# Ruling out fractional charges with products of consecutive integers: 8 electrons in 6 orbitals of nitrosyl chloride with its O–N bond stretched to 1.75 Å

Nitrosyl chloride (ClNO, SMILES O=NCl), with its O–N bond stretched from 1.16 to 1.75 Å. Bond lengths in Å: N–Cl 1.79. We keep 8 electrons in 6 atom-centred combinations of RHF/6-31G* orbitals, and freeze the other 24. They are 1 = sp(N), 2 = sp(N→Cl), 3 = sp(Cl→N), 4 = p(O), 5 = p(Cl), 6 = p(N). Only h_pp and the Coulomb integrals (pp|qq) are kept, with the mean field of the other repulsion integrals included in h.

H = Σ h_pq E_pq + ½ Σ (pq|rs) (E_pq E_rs − δ_qr E_ps), where E_pq = a†_p↑ a_q↑ + a†_p↓ a_q↓. It is defined by these rounded integrals, in units of 5 millihartree, with h_pq = h_qp and (pq|rs) = (qp|rs) = (rs|pq). Any others are zero.
h11 = −758, h22 = −754, h33 = −611, h44 = −516, h55 = −544, h66 = −716
(11|11) = 161, (11|22) = 134, (11|33) = 62, (11|44) = 52, (11|55) = 51, (11|66) = 135, (22|22) = 165, (22|33) = 80, (22|44) = 56, (22|55) = 62, (22|66) = 136, (33|33) = 123, (33|44) = 39, (33|55) = 100, (33|66) = 66, (44|44) = 156, (44|55) = 34, (44|66) = 57, (55|55) = 107, (55|66) = 54, (66|66) = 147

Proved bounds with decimals are rounded down, and the gaps between bounds come from the printed numbers. Means, estimates and other approximate numbers below are rounded one at a time, so a list of them can miss its exact total in the last digit, and one that shows as zero may just be small. The bounds and gains that are used to compare choices come from unrounded coefficients, so a proof with rounded ones can differ from them. Choices that are combined are tuned again together, so their gains do not simply add.

With no hopping, H depends only on the occupations n_p, which are 0, 1 or 2 and add up to 8:
H = Σ h_pp n_p + ½ Σ (pp|pp) n_p (n_p − 1) + Σ_{p<q} (pp|qq) n_p n_q.
Its lowest value E belongs to the best way of assigning whole electrons to the atoms' orbitals. Finding that is hard in general, and a lower bound that is to stay tight as a real molecule's bonds are pulled apart has to solve a problem of this type. The aim is to prove which assignment is best without listing them all.

## Letting the occupations be any real numbers

Eliminate n6 with the total, and complete the square in each of the others. The weights are all positive, and the constant that is left gives E ≥ −3071.83. All the squares vanish when every orbital has the same potential, as in electronegativity equalization, which happens at
n ≈ (2.68, 0.68, 1.50, 1.60, 1.46, 0.09).

## A good assignment

Rounding these so as to keep their total gives the occupations 212210, with the energy −3044. Now try moving one electron at a time.
From 212210, the best moves change the energy by 6 for 2 → 6, 1 for 3 → 5, 30 for 3 → 6 and 21 for 4 → 6. None of them lowers it, so E ≤ −3044.

## Using that they are integers

Any sum q of occupations, with signs, is an integer, so (q − k)(q − k − 1) ≥ 0 for every integer k. Products of any two of the n_p and 2 − n_p are nonnegative too. We may subtract positive multiples of these from H, so long as its quadratic part stays positive, and complete the squares again. A product can help only if it is negative where the bound is now reached. And if the proof is to be exact, the product must be zero for the best assignment.

So in each round we use the unrounded occupations to evaluate (q − k)(q − k − 1) for every short sum q, with the k that makes it lowest, and every product of two of the n_p and 2 − n_p. Each table below has up to ten of the negative ones, picked to favour those that are short, strongly negative, and zero for our assignment. Rounding their tuned multiples can make the quadratic part negative, so we try five choices of safety margin and number of decimals, and keep the first whose bound rounds up to the highest integer.

## Round 1

With sums of up to four occupations, there are 302 products to choose from.

| product | its value there | gain, if it alone is added (computed) |
| --- | --- | --- |
| (2 − n1)(2 − n6) | −1.31 | 8.2 |
| (n1 − 2)(n1 − 3) | −0.22 | 1.8 |
| (n3 − 1)(n3 − 2) | −0.25 | 3.2 |
| (n4 − 1)(n4 − 2) | −0.24 | 12.3 |
| (n5 − 1)(n5 − 2) | −0.25 | 2.9 |
| n1 (2 − n1) | −1.83 | 8.2 |
| n2 (n2 − 1) | −0.22 | 1.7 |
| (n1 + n2 − 3)(n1 + n2 − 4) | −0.23 | 1.4 |
| (n3 + n6 − 1)(n3 + n6 − 2) | −0.24 | 1.0 |
| (n5 + n6 − 1)(n5 + n6 − 2) | −0.25 | 1.4 |

Each of these is zero for 212210.

Tuning all the multiples together, and leaving out those that add little, subtract
8.7(n3 − 1)(n3 − 2) + 59.2(n4 − 1)(n4 − 2) + 5.1(n5 − 1)(n5 − 2) + 11.6 n1 (2 − n1)
Completing the squares exactly then gives E ≥ −3048.70.

## Round 2

With the best multiples the quadratic part becomes flat in some directions, so the bound is now reached on a whole line or plane, and what matters is a product's mean over a distribution there. The distribution that the products so far can't rule out has means and variances of about
(2.00, 0.85, 1.43, 2.00, 1.33, 0.39) and (0.00, 0.01, 0.25, 0.00, 0.22, 0.00).

| product | its mean there | gain, if it alone is added (computed) |
| --- | --- | --- |
| n2 (n2 − 1) | −0.12 | 0.3 |
| n6 (n6 − 1) | −0.24 | 2.4 |
| (n1 + n6 − 2)(n1 + n6 − 3) | −0.24 | 2.6 |
| (n1 − n6 − 1)(n1 − n6 − 2) | −0.24 | 1.4 |
| (n2 + n6 − 1)(n2 + n6 − 2) | −0.18 | 1.9 |
| (n2 − n6)(n2 − n6 − 1) | −0.23 | 0.6 |
| (n3 + n5 − 2)(n3 + n5 − 3) | −0.18 | 2.2 |
| (n4 + n6 − 2)(n4 + n6 − 3) | −0.23 | 1.8 |
| (n4 − n6 − 1)(n4 − n6 − 2) | −0.24 | 1.2 |
| (n1 + n4 + n6 − 4)(n1 + n4 + n6 − 5) | −0.23 | 2.0 |

Each of these is zero for 212210.

Tuning all the multiples together, and leaving out those that add little, subtract in all
5(n3 − 1)(n3 − 2) + 57(n4 − 1)(n4 − 2) + 8(n5 − 1)(n5 − 2) + 13 n1 (2 − n1) + 13(n1 + n6 − 2)(n1 + n6 − 3) + 5(n2 + n6 − 1)(n2 + n6 − 2) + 16(n3 + n5 − 2)(n3 + n5 − 3)
Completing the squares exactly then gives E ≥ −3044.29.

## Result

Every assignment has an integer energy, so the bound can be rounded up. That proves that E = −3044 exactly for this Hamiltonian, and that no assignment is better than 212210. Letting the occupations be any real numbers made the first bound too low by about 139 millihartree.

# The same method for the π electrons of uracil with its C6–O7 bond stretched to 2.10 Å

Uracil (C₄H₄N₂O₂, SMILES O=c1cc[nH]c(=O)[nH]1, with its heavy atoms numbered from the left), with its C6–O7 bond stretched from 1.20 to 2.10 Å. Bond lengths in Å: O1–C2 1.21; C3–C4 1.34; C6–N8 1.37. We keep 10 electrons in 8 atom-centred combinations of RHF/6-31G orbitals, and freeze the other 48. They are 1 = p(O1), 2 = p(C2), 3 = p(C3), 4 = p(C4), 5 = p(N5), 6 = p(C6), 7 = p(O7), 8 = p(N8). Only h_pp and the Coulomb integrals (pp|qq) are kept, with the mean field of the other repulsion integrals included in h.

H = Σ h_pq E_pq + ½ Σ (pq|rs) (E_pq E_rs − δ_qr E_ps), where E_pq = a†_p↑ a_q↑ + a†_p↓ a_q↓. It is defined by these rounded integrals, in millihartree, with h_pq = h_qp and (pq|rs) = (qp|rs) = (rs|pq). Any others are zero.
h11 = −2404, h22 = −2602, h33 = −2317, h44 = −2337, h55 = −2710, h66 = −2487, h77 = −2363, h88 = −2809
(11|11) = 812, (11|22) = 372, (11|33) = 211, (11|44) = 145, (11|55) = 130, (11|66) = 145, (11|77) = 99, (11|88) = 223, (22|22) = 666, (22|33) = 317, (22|44) = 206, (22|55) = 181, (22|66) = 202, (22|77) = 118, (22|88) = 333, (33|33) = 623, (33|44) = 333, (33|55) = 210, (33|66) = 177, (33|77) = 106, (33|88) = 208, (44|44) = 635, (44|55) = 334, (44|66) = 205, (44|77) = 119, (44|88) = 186, (55|55) = 718, (55|66) = 332, (55|77) = 168, (55|88) = 216, (66|66) = 635, (66|77) = 240, (66|88) = 335, (77|77) = 784, (77|88) = 168, (88|88) = 717

With no hopping, H depends only on the occupations n_p, which are 0, 1 or 2 and add up to 10:
H = Σ h_pp n_p + ½ Σ (pp|pp) n_p (n_p − 1) + Σ_{p<q} (pp|qq) n_p n_q.
Its lowest value E belongs to the best way of assigning whole electrons to the atoms' orbitals.

## Letting the occupations be any real numbers

Eliminate n8 with the total, and complete the square in each of the others. The weights are all positive, and the constant that is left gives E ≥ −15053.0. All the squares vanish when every orbital has the same potential, as in electronegativity equalization, which happens at
n ≈ (1.43, 0.87, 0.98, 0.95, 1.69, 0.57, 1.87, 1.64).

## A good assignment

Rounding these so as to keep their total gives the occupations 11112022, with the energy −14919. Now try moving one electron at a time.
From 11112022, the best moves change the energy by 111 for 2 → 1, 93 for 5 → 6, 191 for 8 → 1 and 95 for 8 → 6. None of them lowers it, so E ≤ −14919.

## Round 1

With sums of up to four occupations, there are 968 products to choose from.

| product | its value there | gain, if it alone is added (computed) |
| --- | --- | --- |
| (n1 − 1)(n1 − 2) | −0.24 | 57 |
| (n5 − 1)(n5 − 2) | −0.21 | 22 |
| (n8 − 1)(n8 − 2) | −0.23 | 29 |
| n6 (n6 − 1) | −0.24 | 35 |
| (n2 + n6 − 1)(n2 + n6 − 2) | −0.25 | 18 |
| (n2 + n8 − 2)(n2 + n8 − 3) | −0.25 | 35 |
| (n3 + n6 − 1)(n3 + n6 − 2) | −0.25 | 21 |
| (n4 + n6 − 1)(n4 + n6 − 2) | −0.25 | 23 |
| (n6 + n7 − 2)(n6 + n7 − 3) | −0.25 | 34 |
| (n7 + n8 − 3)(n7 + n8 − 4) | −0.25 | 37 |

Each of these is zero for 11112022.

Tuning all the multiples together, and leaving out those that add little, subtract
268(n1 − 1)(n1 − 2) + 67(n5 − 1)(n5 − 2) + 90 n6 (n6 − 1) + 14(n3 + n6 − 1)(n3 + n6 − 2) + 70(n6 + n7 − 2)(n6 + n7 − 3) + 80(n7 + n8 − 3)(n7 + n8 − 4)
Completing the squares exactly then gives E ≥ −14921.2.

## Round 2

With the best multiples the quadratic part becomes flat in some directions, so the bound is now reached on a whole line or plane, and what matters is a product's mean over a distribution there. The distribution that the products so far can't rule out has means and variances of about
(1.00, 1.05, 1.00, 0.93, 2.00, 0.03, 1.99, 2.00) and (0.00, 0.00, 0.00, 0.00, 0.00, 0.02, 0.00, 0.01).

| product | its mean there | gain, if it alone is added (computed) |
| --- | --- | --- |
| (n2 − 1)(n2 − 2) | −0.05 | 1 |
| n4 (n4 − 1) | −0.06 | 1 |
| (n1 + n4 − 1)(n1 + n4 − 2) | −0.06 | 1 |
| (n2 − n4)(n2 − n4 − 1) | −0.10 | 2 |
| (n4 + n5 − 2)(n4 + n5 − 3) | −0.06 | 1 |
| (n4 + n7 − 2)(n4 + n7 − 3) | −0.07 | 1 |
| (n1 + n2 − n4 − 1)(n1 + n2 − n4 − 2) | −0.10 | 2 |
| (n1 + n4 − n2)(n1 + n4 − n2 − 1) | −0.10 | 1 |
| (n2 + n3 − n4 − 1)(n2 + n3 − n4 − 2) | −0.11 | 1 |
| (n2 + n7 − n4 − 2)(n2 + n7 − n4 − 3) | −0.10 | 1 |

Each of these is zero for 11112022.

Tuning all the multiples together, and leaving out those that add little, subtract in all
269(n1 − 1)(n1 − 2) + 47(n5 − 1)(n5 − 2) + 106 n6 (n6 − 1) + 58(n6 + n7 − 2)(n6 + n7 − 3) + 81(n7 + n8 − 3)(n7 + n8 − 4) + 13(n2 − 1)(n2 − 2) + 39(n4 + n5 − 2)(n4 + n5 − 3)
Completing the squares exactly then gives E ≥ −14919.1.

## Result

Every assignment has an integer energy, so the bound can be rounded up. That proves that E = −14919 exactly for this Hamiltonian, and that no assignment is better than 11112022. Letting the occupations be any real numbers made the first bound too low by about 134 millihartree.

# The same method for the valence electrons of the radical [NH]O with its N–O–H4 angle at 105°

The radical H₂NO (SMILES [NH]O), with its N–O–H4 angle set to 105°. Bond lengths in Å: N–O 1.35; N–H3 1.02; O–H4 0.97. We keep 13 electrons in 10 atom-centred combinations of ROHF/cc-pVDZ orbitals of the doublet, and freeze the other 4. They are 1 = sp(O→H4), 2 = s(H4), 3 = sp(N→O), 4 = sp(O→N), 5 = sp(N→H3), 6 = s(H3), 7 = sp(O), 8 = sp(N), 9 = p(O), 10 = p(N). Only h_pp and the Coulomb integrals (pp|qq) are kept, with the mean field of the other repulsion integrals included in h.

H = Σ h_pq E_pq + ½ Σ (pq|rs) (E_pq E_rs − δ_qr E_ps), where E_pq = a†_p↑ a_q↑ + a†_p↓ a_q↓. It is defined by these rounded integrals, in millihartree, with h_pq = h_qp and (pq|rs) = (qp|rs) = (rs|pq). Any others are zero.
h1,1 = −7467, h2,2 = −4544, h3,3 = −6770, h4,4 = −7695, h5,5 = −6377, h6,6 = −4222, h7,7 = −7044, h8,8 = −5937, h9,9 = −6923, h10,10 = −5994
(1,1|1,1) = 1074, (1,1|2,2) = 554, (1,1|3,3) = 422, (1,1|4,4) = 832, (1,1|5,5) = 331, (1,1|6,6) = 242, (1,1|7,7) = 723, (1,1|8,8) = 320, (1,1|9,9) = 787, (1,1|10,10) = 335, (2,2|2,2) = 774, (2,2|3,3) = 296, (2,2|4,4) = 424, (2,2|5,5) = 246, (2,2|6,6) = 184, (2,2|7,7) = 387, (2,2|8,8) = 265, (2,2|9,9) = 430, (2,2|10,10) = 257, (3,3|3,3) = 900, (3,3|4,4) = 547, (3,3|5,5) = 753, (3,3|6,6) = 404, (3,3|7,7) = 388, (3,3|8,8) = 657, (3,3|9,9) = 422, (3,3|10,10) = 688, (4,4|4,4) = 1018, (4,4|5,5) = 415, (4,4|6,6) = 287, (4,4|7,7) = 746, (4,4|8,8) = 373, (4,4|9,9) = 773, (4,4|10,10) = 408, (5,5|5,5) = 963, (5,5|6,6) = 533, (5,5|7,7) = 324, (5,5|8,8) = 635, (5,5|9,9) = 340, (5,5|10,10) = 707, (6,6|6,6) = 785, (6,6|7,7) = 260, (6,6|8,8) = 358, (6,6|9,9) = 255, (6,6|10,10) = 408, (7,7|7,7) = 907, (7,7|8,8) = 285, (7,7|9,9) = 727, (7,7|10,10) = 315, (8,8|8,8) = 783, (8,8|9,9) = 315, (8,8|10,10) = 639, (9,9|9,9) = 782, (9,9|10,10) = 344, (10,10|10,10) = 699

With no hopping, H depends only on the occupations n_p, which are 0, 1 or 2 and add up to 13:
H = Σ h_pp n_p + ½ Σ (pp|pp) n_p (n_p − 1) + Σ_{p<q} (pp|qq) n_p n_q.
Its lowest value E belongs to the best way of assigning whole electrons to the atoms' orbitals.

## Letting the occupations be any real numbers

Eliminate n10 with the total, and complete the square in each of the others. The weights are all positive, and the constant that is left gives E ≥ −46758.2. All the squares vanish when every orbital has the same potential, as in electronegativity equalization, which happens at
n ≈ (2.03, 0.40, 0.70, 1.40, 1.50, 0.55, 2.92, 2.48, 0.32, 0.70).

## A good assignment

Rounding these so as to keep their total gives the occupations 2111212201, with the energy −45919. Now try moving one electron at a time.
From 2111212201, the best moves change the energy by −514 for 5 → 4, −521 for 5 → 9, −463 for 6 → 9 and −464 for 10 → 9. Take 5 → 9.
From 2111112211, the best moves change the energy by 51 for 1 → 4, −50 for 2 → 4, −54 for 2 → 9 and 7 for 9 → 4. Take 2 → 9.
From 2011112221, the best moves change the energy by 81 for 6 → 5, 54 for 9 → 2, 4 for 9 → 4 and 64 for 10 → 5. None of them lowers it, so E ≤ −46494.

## Round 1

With sums of up to four occupations, there are 2450 products to choose from.

| product | its value there | gain, if it alone is added (computed) |
| --- | --- | --- |
| (n4 − 1)(n4 − 2) | −0.24 | 16 |
| (n5 − 1)(n5 − 2) | −0.25 | 25 |
| (n8 − 2)(n8 − 3) | −0.25 | 22 |
| n10 (n10 − 1) | −0.21 | 4 |
| n2 (n2 − 1) | −0.24 | 42 |
| n3 (n3 − 1) | −0.21 | 8 |
| n6 (n6 − 1) | −0.25 | 53 |
| n7 (2 − n7) | −2.69 | 96 |
| n8 (2 − n7) | −2.29 | 96 |
| (n1 + n8 − 4)(n1 + n8 − 5) | −0.25 | 13 |

Each of these is zero for 2011112221.

Tuning all the multiples together, and leaving out those that add little, subtract
91.1(n4 − 1)(n4 − 2) + 61.1(n5 − 1)(n5 − 2) + 91.9(n8 − 2)(n8 − 3) + 173.8 n2 (n2 − 1) + 148.1 n6 (n6 − 1) + 108.2 n7 (2 − n7)
Completing the squares exactly then gives E ≥ −46533.9.

## Round 2

With the best multiples the quadratic part becomes flat in some directions, so the bound is now reached on a whole line or plane, and what matters is a product's mean over a distribution there. The distribution that the products so far can't rule out has means and variances of about
(2.26, 0.00, 0.95, 1.04, 1.03, 1.00, 2.00, 2.39, 1.43, 0.91) and (0.00, 0.00, 0.03, 0.04, 0.02, 0.00, 0.00, 0.24, 0.01, 0.20).

| product | its mean there | gain, if it alone is added (computed) |
| --- | --- | --- |
| (n1 − 2)(n1 − 3) | −0.19 | 4 |
| (n9 − 1)(n9 − 2) | −0.24 | 2 |
| n1 (2 − n8) | −0.86 | 1 |
| n8 (2 − n8) | −1.18 | 1 |
| (n2 + n9 − 1)(n2 + n9 − 2) | −0.23 | 3 |
| (n4 + n9 − 2)(n4 + n9 − 3) | −0.24 | 6 |
| (n5 + n9 − 2)(n5 + n9 − 3) | −0.24 | 3 |
| (n6 + n9 − 2)(n6 + n9 − 3) | −0.22 | 1 |
| (n6 − n9 + 1)(n6 − n9) | −0.24 | 3 |
| (n7 + n9 − 3)(n7 + n9 − 4) | −0.23 | 2 |

Each of these is zero for 2011112221.

Tuning all the multiples together, and leaving out those that add little, subtract in all
82(n4 − 1)(n4 − 2) + 55.2(n5 − 1)(n5 − 2) + 205.5 n2 (n2 − 1) + 137.7 n6 (n6 − 1) + 116.9 n7 (2 − n7) + 22.9(n9 − 1)(n9 − 2) + 50.4 n8 (2 − n8) + 42.9(n4 + n9 − 2)(n4 + n9 − 3)
Completing the squares exactly then gives E ≥ −46517.9.

## Round 3

With the best multiples the quadratic part becomes flat in some directions, so the bound is now reached on a whole line or plane, and what matters is a product's mean over a distribution there. The distribution that the products so far can't rule out has means and variances of about
(2.28, 0.03, 0.91, 1.35, 1.04, 0.98, 1.99, 2.00, 1.11, 1.31) and (0.10, 0.03, 0.05, 0.23, 0.04, 0.02, 0.02, 0.00, 0.10, 0.01).

| product | its mean there | gain, if it alone is added (computed) |
| --- | --- | --- |
| (2 − n1)(2 − n2) | −0.60 | 5 |
| (n1 − 2)(n1 − 3) | −0.11 | 1 |
| (n10 − 1)(n10 − 2) | −0.21 | 4 |
| n1 (2 − n1) | −0.74 | 5 |
| (n1 + n5 − 3)(n1 + n5 − 4) | −0.20 | 3 |
| (n1 − n3 − 1)(n1 − n3 − 2) | −0.22 | 4 |
| (n2 + n10 − 1)(n2 + n10 − 2) | −0.21 | 3 |
| (n3 − n10 + 1)(n3 − n10) | −0.22 | 2 |
| (n5 + n10 − 2)(n5 + n10 − 3) | −0.21 | 6 |
| (n8 + n10 − 3)(n8 + n10 − 4) | −0.21 | 4 |

Each of these is zero for 2011112221.

Tuning all the multiples together, and leaving out those that add little, subtract in all
76.2(n4 − 1)(n4 − 2) + 61.8(n5 − 1)(n5 − 2) + 218.7 n2 (n2 − 1) + 129.8 n6 (n6 − 1) + 91.8 n7 (2 − n7) + 20.6(n9 − 1)(n9 − 2) + 66.5 n8 (2 − n8) + 43.8(n4 + n9 − 2)(n4 + n9 − 3) + 18.9(n10 − 1)(n10 − 2) + 12.7 n1 (2 − n1) + 24.6(n5 + n10 − 2)(n5 + n10 − 3)
Completing the squares exactly then gives E ≥ −46507.1.

## Round 4

With the best multiples the quadratic part becomes flat in some directions, so the bound is now reached on a whole line or plane, and what matters is a product's mean over a distribution there. The distribution that the products so far can't rule out has means and variances of about
(1.97, 0.11, 0.99, 1.41, 1.15, 0.95, 1.99, 2.00, 1.42, 1.02) and (0.06, 0.10, 0.11, 0.24, 0.13, 0.05, 0.01, 0.00, 0.24, 0.01).

| product | its mean there | gain, if it alone is added (computed) |
| --- | --- | --- |
| (n2 + n9 − 1)(n2 + n9 − 2) | −0.16 | 1 |
| (n2 − n4 + 2)(n2 − n4 + 1) | −0.17 | 1 |
| (n3 + n4 − 2)(n3 + n4 − 3) | −0.21 | 4 |
| (n4 + n6 − 2)(n4 + n6 − 3) | −0.16 | 1 |
| (n4 − n5)(n4 − n5 − 1) | −0.16 | 1 |
| (n1 + n3 + n4 − 4)(n1 + n3 + n4 − 5) | −0.21 | 2 |
| (n2 + n7 + n9 − 3)(n2 + n7 + n9 − 4) | −0.21 | 3 |
| (n2 + n9 + n10 − 2)(n2 + n9 + n10 − 3) | −0.22 | 1 |
| (n3 + n4 + n6 − 3)(n3 + n4 + n6 − 4) | −0.22 | 2 |
| (n3 + n4 + n8 − 4)(n3 + n4 + n8 − 5) | −0.23 | 3 |

Each of these is zero for 2011112221.

Tuning all the multiples together, and leaving out those that add little, subtract in all
72.4(n4 − 1)(n4 − 2) + 64.9(n5 − 1)(n5 − 2) + 214.7 n2 (n2 − 1) + 129.2 n6 (n6 − 1) + 89.3 n7 (2 − n7) + 19.1(n9 − 1)(n9 − 2) + 68.2 n8 (2 − n8) + 43.7(n4 + n9 − 2)(n4 + n9 − 3) + 19.6(n10 − 1)(n10 − 2) + 15.4 n1 (2 − n1) + 27.9(n5 + n10 − 2)(n5 + n10 − 3) + 20.4(n3 + n4 − 2)(n3 + n4 − 3)
Completing the squares exactly then gives E ≥ −46503.4.

Before leaving any out or rounding, this round's tuning reached about −46502.6 (computed, not proved). We allow at most four rounds, so we stop here.

## Result

Every assignment has an integer energy, so the bound can be rounded up. That proves that −46503 ≤ E ≤ −46494 for this Hamiltonian, which leaves open whether 2011112221 is the best assignment.

# The same method for the valence electrons of the radical [NH]O with its N–O–H4 angle at 145°

The radical H₂NO (SMILES [NH]O), with its N–O–H4 angle set to 145°. Bond lengths in Å: N–O 1.35; N–H3 1.02; O–H4 0.97. We keep 13 electrons in 10 atom-centred combinations of ROHF/cc-pVDZ orbitals of the doublet, and freeze the other 4. They are 1 = sp(O→H4), 2 = s(H4), 3 = sp(N→O), 4 = sp(O→N), 5 = sp(N→H3), 6 = s(H3), 7 = sp(O), 8 = sp(N), 9 = p(O), 10 = p(N). Only h_pp and the Coulomb integrals (pp|qq) are kept, with the mean field of the other repulsion integrals included in h.

H = Σ h_pq E_pq + ½ Σ (pq|rs) (E_pq E_rs − δ_qr E_ps), where E_pq = a†_p↑ a_q↑ + a†_p↓ a_q↓. It is defined by these rounded integrals, in millihartree, with h_pq = h_qp and (pq|rs) = (qp|rs) = (rs|pq). Any others are zero.
h1,1 = −7509, h2,2 = −4332, h3,3 = −6718, h4,4 = −7760, h5,5 = −6373, h6,6 = −4217, h7,7 = −6951, h8,8 = −5899, h9,9 = −6890, h10,10 = −5977
(1,1|1,1) = 1081, (1,1|2,2) = 546, (1,1|3,3) = 399, (1,1|4,4) = 813, (1,1|5,5) = 316, (1,1|6,6) = 233, (1,1|7,7) = 721, (1,1|8,8) = 304, (1,1|9,9) = 788, (1,1|10,10) = 320, (2,2|2,2) = 765, (2,2|3,3) = 252, (2,2|4,4) = 408, (2,2|5,5) = 215, (2,2|6,6) = 173, (2,2|7,7) = 410, (2,2|8,8) = 214, (2,2|9,9) = 428, (2,2|10,10) = 220, (3,3|3,3) = 894, (3,3|4,4) = 553, (3,3|5,5) = 752, (3,3|6,6) = 402, (3,3|7,7) = 402, (3,3|8,8) = 662, (3,3|9,9) = 419, (3,3|10,10) = 689, (4,4|4,4) = 1048, (4,4|5,5) = 422, (4,4|6,6) = 289, (4,4|7,7) = 763, (4,4|8,8) = 378, (4,4|9,9) = 776, (4,4|10,10) = 413, (5,5|5,5) = 967, (5,5|6,6) = 534, (5,5|7,7) = 340, (5,5|8,8) = 634, (5,5|9,9) = 340, (5,5|10,10) = 710, (6,6|6,6) = 786, (6,6|7,7) = 269, (6,6|8,8) = 359, (6,6|9,9) = 254, (6,6|10,10) = 408, (7,7|7,7) = 877, (7,7|8,8) = 295, (7,7|9,9) = 709, (7,7|10,10) = 327, (8,8|8,8) = 788, (8,8|9,9) = 312, (8,8|10,10) = 642, (9,9|9,9) = 774, (9,9|10,10) = 342, (10,10|10,10) = 703

With no hopping, H depends only on the occupations n_p, which are 0, 1 or 2 and add up to 13:
H = Σ h_pp n_p + ½ Σ (pp|pp) n_p (n_p − 1) + Σ_{p<q} (pp|qq) n_p n_q.
Its lowest value E belongs to the best way of assigning whole electrons to the atoms' orbitals.

## Letting the occupations be any real numbers

Eliminate n10 with the total, and complete the square in each of the others. The weights are all positive, and the constant that is left gives E ≥ −46571.2. All the squares vanish when every orbital has the same potential, as in electronegativity equalization, which happens at
n ≈ (2.56, 0.30, 0.58, 1.40, 1.56, 0.60, 2.33, 2.43, 0.47, 0.78).

## A good assignment

Rounding these so as to keep their total gives the occupations 2011212211, with the energy −46060. Now try moving one electron at a time.
From 2011212211, the best moves change the energy by −257 for 3 → 4, −283 for 5 → 4, −299 for 5 → 9 and −242 for 10 → 9. Take 5 → 9.
From 2011112221, the best moves change the energy by 77 for 3 → 10, 71 for 9 → 2, 16 for 9 → 4 and 57 for 10 → 5. None of them lowers it, so E ≤ −46359.

## Round 1

With sums of up to four occupations, there are 2450 products to choose from.

| product | its value there | gain, if it alone is added (computed) |
| --- | --- | --- |
| (n1 − 2)(n1 − 3) | −0.25 | 25 |
| (n4 − 1)(n4 − 2) | −0.24 | 17 |
| (n5 − 1)(n5 − 2) | −0.25 | 20 |
| (n7 − 2)(n7 − 3) | −0.22 | 12 |
| (n8 − 2)(n8 − 3) | −0.25 | 18 |
| n1 (2 − n1) | −1.42 | 39 |
| n2 (n2 − 1) | −0.21 | 24 |
| n3 (n3 − 1) | −0.24 | 15 |
| n6 (n6 − 1) | −0.24 | 42 |
| n8 (2 − n1) | −1.35 | 39 |

Each of these is zero for 2011112221.

Tuning all the multiples together, and leaving out those that add little, subtract
89.2(n4 − 1)(n4 − 2) + 64.4(n5 − 1)(n5 − 2) + 68.3(n7 − 2)(n7 − 3) + 87.9(n8 − 2)(n8 − 3) + 96.6 n1 (2 − n1) + 220.5 n2 (n2 − 1) + 154.1 n6 (n6 − 1)
Completing the squares exactly then gives E ≥ −46380.9.

## Round 2

With the best multiples the quadratic part becomes flat in some directions, so the bound is now reached on a whole line or plane, and what matters is a product's mean over a distribution there. The distribution that the products so far can't rule out has means and variances of about
(2.00, 0.06, 0.79, 1.32, 1.11, 0.98, 2.09, 2.07, 1.40, 1.18) and (0.01, 0.06, 0.07, 0.22, 0.10, 0.02, 0.09, 0.06, 0.03, 0.09).

| product | its mean there | gain, if it alone is added (computed) |
| --- | --- | --- |
| (n9 − 1)(n9 − 2) | −0.21 | 3 |
| (n1 − n9)(n1 − n9 − 1) | −0.24 | 4 |
| (n2 + n9 − 1)(n2 + n9 − 2) | −0.24 | 6 |
| (n3 − n10 + 1)(n3 − n10) | −0.24 | 1 |
| (n4 + n10 − 2)(n4 + n10 − 3) | −0.22 | 1 |
| (n4 + n7 − 3)(n4 + n7 − 4) | −0.21 | 4 |
| (n5 + n10 − 2)(n5 + n10 − 3) | −0.21 | 1 |
| (n5 + n9 − 2)(n5 + n9 − 3) | −0.23 | 2 |
| (n6 − n9 + 1)(n6 − n9) | −0.24 | 4 |
| (n8 + n9 − 3)(n8 + n9 − 4) | −0.24 | 1 |

Each of these is zero for 2011112221.

Tuning all the multiples together, and leaving out those that add little, subtract in all
82(n4 − 1)(n4 − 2) + 66(n5 − 1)(n5 − 2) + 71(n7 − 2)(n7 − 3) + 89(n8 − 2)(n8 − 3) + 97 n1 (2 − n1) + 226 n2 (n2 − 1) + 149 n6 (n6 − 1) + 8(n2 + n9 − 1)(n2 + n9 − 2) + 15(n4 + n7 − 3)(n4 + n7 − 4) + 8(n6 − n9 + 1)(n6 − n9)
Completing the squares exactly then gives E ≥ −46374.5.

## Round 3

With the best multiples the quadratic part becomes flat in some directions, so the bound is now reached on a whole line or plane, and what matters is a product's mean over a distribution there. The distribution that the products so far can't rule out has means and variances of about
(2.00, 0.05, 0.76, 1.39, 1.11, 0.97, 2.08, 2.11, 1.35, 1.17) and (0.01, 0.05, 0.07, 0.24, 0.10, 0.02, 0.07, 0.10, 0.23, 0.11).

| product | its mean there | gain, if it alone is added (computed) |
| --- | --- | --- |
| n3 (n3 − 1) | −0.11 | 1 |
| n4 (2 − n8) | −0.31 | 0 |
| n8 (2 − n8) | −0.33 | 0 |
| (n3 − n10 + 1)(n3 − n10) | −0.24 | 1 |
| (n4 + n10 − 2)(n4 + n10 − 3) | −0.20 | 1 |
| (n4 − n8 + 1)(n4 − n8) | −0.17 | 0 |
| (n5 + n10 − 2)(n5 + n10 − 3) | −0.19 | 1 |
| (n8 + n10 − 3)(n8 + n10 − 4) | −0.19 | 2 |
| (n8 + n9 − 3)(n8 + n9 − 4) | −0.18 | 0 |
| (n7 + n8 + n9 − 5)(n7 + n8 + n9 − 6) | −0.22 | 1 |

Each of these is zero for 2011112221.

Tuning all the multiples together, and leaving out those that add little, subtract in all
74.2(n4 − 1)(n4 − 2) + 65.5(n5 − 1)(n5 − 2) + 61.3(n7 − 2)(n7 − 3) + 95.2 n1 (2 − n1) + 230.6 n2 (n2 − 1) + 126.5 n6 (n6 − 1) + 14.9(n2 + n9 − 1)(n2 + n9 − 2) + 20.8(n4 + n7 − 3)(n4 + n7 − 4) + 51.5 n8 (2 − n8) + 30.7(n5 + n10 − 2)(n5 + n10 − 3) + 11.4(n8 + n10 − 3)(n8 + n10 − 4)
Completing the squares exactly then gives E ≥ −46368.4.

## Round 4

With the best multiples the quadratic part becomes flat in some directions, so the bound is now reached on a whole line or plane, and what matters is a product's mean over a distribution there. The distribution that the products so far can't rule out has means and variances of about
(2.00, 0.07, 1.01, 1.09, 1.13, 0.96, 2.07, 2.00, 1.66, 1.02) and (0.01, 0.07, 0.07, 0.08, 0.11, 0.04, 0.07, 0.00, 0.12, 0.02).

| product | its mean there | gain, if it alone is added (computed) |
| --- | --- | --- |
| (n9 − 1)(n9 − 2) | −0.11 | 1 |
| (n3 − n9 + 1)(n3 − n9) | −0.14 | 1 |
| (n4 + n9 − 2)(n4 + n9 − 3) | −0.14 | 3 |
| (n7 + n9 − 3)(n7 + n9 − 4) | −0.12 | 1 |
| (n9 + n10 − 2)(n9 + n10 − 3) | −0.17 | 1 |
| (n1 + n4 + n9 − 4)(n1 + n4 + n9 − 5) | −0.17 | 5 |
| (n1 + n9 + n10 − 4)(n1 + n9 + n10 − 5) | −0.17 | 1 |
| (n2 + n3 − n9 + 1)(n2 + n3 − n9) | −0.21 | 1 |
| (n2 − n4 − n9 + 3)(n2 − n4 − n9 + 2) | −0.20 | 3 |
| (n4 + n6 + n9 − 3)(n4 + n6 + n9 − 4) | −0.17 | 2 |

Each of these is zero for 2011112221.

Tuning all the multiples together, and leaving out those that add little, subtract in all
71.7(n4 − 1)(n4 − 2) + 67.9(n5 − 1)(n5 − 2) + 39.3(n7 − 2)(n7 − 3) + 94 n1 (2 − n1) + 214.8 n2 (n2 − 1) + 136.7 n6 (n6 − 1) + 14.7(n2 + n9 − 1)(n2 + n9 − 2) + 10.5(n4 + n7 − 3)(n4 + n7 − 4) + 50.6 n8 (2 − n8) + 26.2(n5 + n10 − 2)(n5 + n10 − 3) + 15.3(n8 + n10 − 3)(n8 + n10 − 4) + 14.2(n7 + n9 − 3)(n7 + n9 − 4) + 41.5(n1 + n4 + n9 − 4)(n1 + n4 + n9 − 5)
Completing the squares exactly then gives E ≥ −46362.7.

Before leaving any out or rounding, this round's tuning reached about −46362.6 (computed, not proved). We allow at most four rounds, so we stop here.

## Result

Every assignment has an integer energy, so the bound can be rounded up. That proves that −46362 ≤ E ≤ −46359 for this Hamiltonian, which leaves open whether 2011112221 is the best assignment.